Casimir bounds for Fe₇ as a sulfide-bridged trigonal prism with one end capped

Sites 1, 2, 3, 4 are Fe²⁺ (s = 2); sites 5, 6, 7 are Fe³⁺ (s = 5/2). H = Σ J Sᵢ·Sⱼ over 12 bonds (model values, cm⁻¹):
J = 250 on 5–6, 5–7, 6–7
J = 150 on 1–2, 1–3, 1–4, 2–3, 2–4, 2–5, 3–4, 3–6, 4–7
Bound E₀, the lowest of its 135,000 energies, by splitting H into solvable pieces.

Bounds, including those in the coupled state's steps, are rounded outwards (lower ones down, upper ones up). Gaps, the slack and its shares come from the printed numbers.

If H is a sum of pieces, E₀ is at least the sum of their lowest eigenvalues. S(A) sums the spins on the sites A, so S(A)² = Σ s(s+1) + 2Σ Sᵢ·Sⱼ. Two such spins of sizes a and b, coupled to c (written a ⊗ b → c), have S(A)·S(B) = [c(c+1) − a(a+1) − b(b+1)]/2. Images are under the 6 symmetries generated by (3 4)(6 7) and (2 3)(5 6).

Minimizing each bond, E₀ ≥ −6×150×2×(2 + 1) − 3×150×2×(5/2 + 1) − 3×250×(5/2)×(5/2 + 1) = −15112.5. That would need S₂·S(1,3,4,5) = −3×6 − 7 = −25, below its minimum −19.

A star is a site with some of its neighbours. A linear program shares the couplings among stars:
  25 S₂·S(1,3,4,5) ≥ −25×2×(17/2 + 1) = −475; likewise S₃·S(1,2,4,6) and S₄·S(1,2,3,7)
  75 S₁·S(2,3,4) ≥ −75×2×(6 + 1) = −1050
  50 S₂·S(1,3,4) ≥ −50×2×(6 + 1) = −700; likewise S₃·S(1,2,4) and S₄·S(1,2,3)
  125 S₅·S(2,6,7) ≥ −125×(5/2)×(7 + 1) = −2500; likewise S₆·S(3,5,7) and S₇·S(4,5,6)
Pairs in several pieces get their full J: 75 + 50 + 25 = 150 on 1–2; 2×50 + 2×25 = 150 on 2–3; 125 + 25 = 150 on 2–5; 2×125 = 250 on 5–6 (and pairs equivalent by symmetry). So E₀ ≥ −3×475 − 1050 − 3×700 − 3×2500 = −12075. No weights do better: ⟨Sᵢ·Sⱼ⟩ = −14/3 on 1–2, 1–3, 1–4, 2–3, 2–4, 3–4; −5 on 2–5, 3–6, 4–7; −7.5 on 5–6, 5–7, 6–7 obeys all such inequalities at this energy. But it makes S(1,2,3,4)² = 24 + 2×(−6×14/3) = −32, below its minimum 0.

Adding triangles and tetrahedra:
  75 S(1,2,3,4)² ≥ 0
  125 S(5,6,7)² ≥ 125×(1/2)×(3/2) = 93.75
  150 S₂·S₅ ≥ −150×2×(5/2 + 1) = −1050; likewise S₃·S₆ and S₄·S₇
Subtract the squares' s(s+1) terms, 300×6 + 375×8.75 = 5081.25. So E₀ ≥ 93.75 − 3×1050 − 5081.25 = −8137.5. Bicliques such as S(1,2)·S(3,4) gain nothing.

S(A)², S(B)² and S(A)·S(B) commute, so mixed pieces are solvable too, bonded or not:
  15.5 S(2,3,4)·S(1,5,6,7) + 8.25 S(2,3,4)² + 7.5 S(1,5,6,7)² is least at 0 ⊗ 1/2 → 1/2: 15.5×0 + 8.25×0 + 7.5×0.75 = 5.625
  46.5 S₂·S(1,3,4,5) + 8.5 S(1,3,4,5)² is least at 2 ⊗ 9/2 → 5/2: 46.5×(−11) + 8.5×24.75 = −301.125 [3 images]
  −2 S(2,3)·S(4,7) + 0.25 S(2,3)² + 2.25 S(4,7)² is least at 2 ⊗ 1/2 → 5/2: −2×1 + 0.25×6 + 2.25×0.75 = 1.1875 [3 images]
  −32 S₅·S(1,3,4) + 13.5 S(1,3,4)² is least at 5/2 ⊗ 2 → 9/2: −32×5 + 13.5×6 = −79 [3 images]
  83.5 S₅·S(2,6,7) + 20.75 S(2,6,7)² is least at 5/2 ⊗ 5 → 5/2: 83.5×(−15) + 20.75×30 = −630 [3 images]
  −40 S₂·S(6,7) + 13.25 S(6,7)² is least at 2 ⊗ 3 → 5: −40×6 + 13.25×12 = −81 [3 images]
Pairs in several pieces get their full J: 46.5 + 2×27 + 2×17 + 15.5 = 150 on 1–2; 17 + 15 − 32 = 0 on 1–5; 2×46.5 + 27 + 17 + 16.5 + 0.5 − 2×2 = 150 on 2–3; 83.5 + 46.5 + 15.5 + 4.5 = 150 on 2–5; 41.5 + 17 + 15.5 − 2 − 32 − 40 = 0 on 2–6; 2×83.5 + 41.5 + 26.5 + 15 = 250 on 5–6 (and pairs equivalent by symmetry). Subtract the squares' s(s+1) terms, 300.75×6 + 258.75×8.75 = 4068.5625. So E₀ ≥ 5.625 − 3×301.125 + 3×1.1875 − 3×79 − 3×630 − 3×81 − 4068.5625 = −7332.75.

Any state's mean energy bounds E₀ from above. A collinear state with 3, 4, 5 down frustrates 1–2, 3–4, 6–7 and gives −2×1562.5 − 3×750 − 4×600 + 2×600 + 1562.5 = −5012.5. In a coupled state Sᵢ acts as gᵢS(A) (projection theorem), with g = 1 at first. Joining A to B adds the energy K times the product S(A)·S(B), where K = Σ J gᵢgⱼ over the bonds between them:
  Align S(1,6) to 9/2: g = 4/9 for s = 2 and 5/9 for s = 5/2.
  Align S(4,5) to 9/2: g = 4/9 for s = 2 and 5/9 for s = 5/2.
  S₂ with S(4,5), 2 ⊗ 9/2 → 5/2: product (8.75 − 6 − 24.75)/2 = −11, K = 150×(4/9) + 150×(5/9) = 150, energy −1650; g scales by (6 − 11)/8.75 = −4/7 and 11/7.
  S(2,4,5) with S₇, 5/2 ⊗ 5/2 → 2: product (6 − 8.75 − 8.75)/2 = −5.75, K = 150×(44/63) + 250×(55/63) = 20350/63, energy < −1857.3; g scales by 1/2 and 1/2.
  S(2,4,5,7) with S₃, 2 ⊗ 2 → 4: product (20 − 6 − 6)/2 = 4, K = 150×(−2/7) + 150×(22/63) = 200/21, energy 800/21; g scales by 1/2 and 1/2.
  S(1,6) with S(2,3,4,5,7), 9/2 ⊗ 4 → 1/2: product (0.75 − 24.75 − 20)/2 = −22, K = 150×(−1/7)×(4/9) + 150×(4/9)×(1/2) + 150×(11/63)×(4/9) + 150×(1/2)×(5/9) + 250×(55/252)×(5/9) + 250×(1/4)×(5/9) = 80600/567, energy < −3127.3.
So E₀ ≤ −1650 − 1857.3 + 800/21 − 3127.3 < −6596.5, with S = 1/2.

method | certified E₀ | relative gap to −7032.2
12 bonds | ≥ −15112.5 | 115%
+ 49 stars | ≥ −12075.0 | 72%
+ 6 triangles and tetrahedra | ≥ −8137.5 | 16%
+ 6 bicliques | ≥ −8137.5 | 16%
16 pieces as above | ≥ −7332.8 | 4.3%
best mixed pieces found (<0.1 s) | ≥ −7327.6 | 4.2%
SDP, ⟨O†O⟩ ≥ 0 for O linear in the spins (6 moments, <0.1 s) | ≥ −8224.9 | 17%
SDP, O quadratic (56 moments, <0.1 s) | ≥ −7204.6 | 2.5%
collinear | ≤ −5012.5 | 29%
coupled | ≤ −6596.5 | 6.2%
matrix-product state (37 multiplets kept, S = 1/2, 0.7 s) | ≤ −7032.2 | 0

Uncertified ⟨Sᵢ·Sⱼ⟩, averaged over images, in the matrix-product state (coupled state in brackets): −1.69 (−1.73) on 1–2, −1.79 (−1.54) on 2–3, −5.65 (−5.41) on 2–5, −3.89 (−3.58) on 5–6. The last split's slack, −7032.2 + 7332.75 = 300.55, divides among its pieces by how far their means in that state (from unrounded correlations) exceed their minima:
piece | mean | minimum | share with images
−32 S₅·S(1,3,4) + 13.5 S(1,3,4)² | −49.7 | −79 | 29%
−40 S₂·S(6,7) + 13.25 S(6,7)² | −55.5 | −81 | 25%
83.5 S₅·S(2,6,7) + 20.75 S(2,6,7)² | −605.4 | −630 | 25%
46.5 S₂·S(1,3,4,5) + 8.5 S(1,3,4,5)² | −287.4 | −301.125 | 14%
−2 S(2,3)·S(4,7) + 0.25 S(2,3)² + 2.25 S(4,7)² | 7.8 | 1.1875 | 7%
15.5 S(2,3,4)·S(1,5,6,7) + 8.25 S(2,3,4)² + 7.5 S(1,5,6,7)² | 7.0 | 5.625 | <0.5%